Where the heavier nuclei go in He₃H₂⁷⁺ as a piece of the face-centred cubic lattice

Sites 1–5 are fixed at (0,1,1), (1,0,1), (1,1,0), (1,2,1) and (2,1,1), in units of 2.8/√2. Arrangement I has He on 1, 2 and 3; II has He on 1, 2 and 4; III has He on 1, 3 and 5. The other sites hold protons. An electron in ℝ³ has H = −½Δ − Σ Zᵢ/rᵢ in atomic units, Zᵢ being the 5 charges and rᵢ its distances to them. How do I, II and III rank by the ground energy E, and by E + U with the nuclear repulsion U?

Bounds are rounded outwards (lower ones down, upper ones up). Differences and the percentage come from the printed bounds.

First, each one's point group, its repulsion, and the upper bound from an atomic orbital exp(−Zᵢrᵢ) on the best site:
I (Cs): U = 21/2.8 + 4/√15.68 is in [8.51015, 8.51016]. Site 3 feels the potential 6/2.8 ≈ 2.14, and gives E ≤ −4.14.
II (Cs): U = 19/2.8 + 6/√15.68 is in [8.30094, 8.30095]. Site 1 feels the potential 5/2.8 + 1/3.96 ≈ 2.04, and gives E ≤ −4.03.
III (C₂v): U = 20/2.8 + 5/√15.68 is in [8.40554, 8.40555]. Site 3 is as in I.

By Lieb's monotonicity theorem, E can't fall if none of the 10 distances shrinks. No matching of equal nuclei does that for any two of I, II and III.

Write E = −k²/2. Relative to −½Δ + k²/2, each k/rᵢ has the eigenvalue 1/n on the nth shell of Sturmians (hydrogen orbitals with exponent k) about its site. Raising these to 1/(N+1) past shell N can only strengthen the attraction, and dropping them only weaken it, so finite matrices enclose E (Birman–Schwinger). The table has these enclosures, and how many of the 3 pairs they order.
N | I | II | III | by E | by E+U | time
2 | [−8.01, −2.36] | [−8.01, −2.29] | [−8.01, −2.31] | 0 | 0 | 0.1 s
4 | [−5.18, −3.51] | [−5.16, −3.35] | [−5.17, −3.43] | 0 | 0 | 0.1 s
6 | [−4.51, −4.02] | [−4.43, −3.85] | [−4.48, −3.97] | 0 | 0 | 0.3 s
8 | [−4.36, −4.14] | [−4.26, −3.98] | [−4.33, −4.09] | 0 | 0 | 0.5 s
11 | [−4.301, −4.210] | [−4.19, −4.07] | [−4.262, −4.165] | 1 | 0 | 3.3 s

N = 11 leaves open I/III, II/III in E, and I/II, I/III, II/III in E + U. The ground state is invariant under its point group, and the same shells give a floor ρ under the second invariant level. So an invariant Gaussian trial function with variance σ² has Temple's E ≥ ⟨H⟩ − σ²/(ρ − ⟨H⟩).
I: 308 functions (10 s) give E ≤ ⟨H⟩ ≤ −4.26166 and σ² ≤ 0.000245; with ρ = −4.11, E(I) ≥ −4.26166 − 0.000245/0.15166 ≥ −4.2633.
II: 359 functions (11 s) give E ≤ ⟨H⟩ ≤ −4.13437 and σ² ≤ 0.000215; with ρ = −3.99, E(II) ≥ −4.13437 − 0.000215/0.14437 ≥ −4.1359.
III: 224 functions (7.8 s) give E ≤ ⟨H⟩ ≤ −4.219723 and σ² ≤ 0.000176; with ρ = −4, E(III) ≥ −4.219723 − 0.000176/0.219723 ≥ −4.22053.

With the best bounds above, the differences in E are III − I in [0.0411, 0.0436] and II − III in [0.0838, 0.0862]. So I < III < II. The widest enclosure is 1.3% of the least difference between I and II, 0.12576. The differences in E + U are III − II in [0.0184, 0.0208] and I − III in [0.0610, 0.0635]. So II < III < I.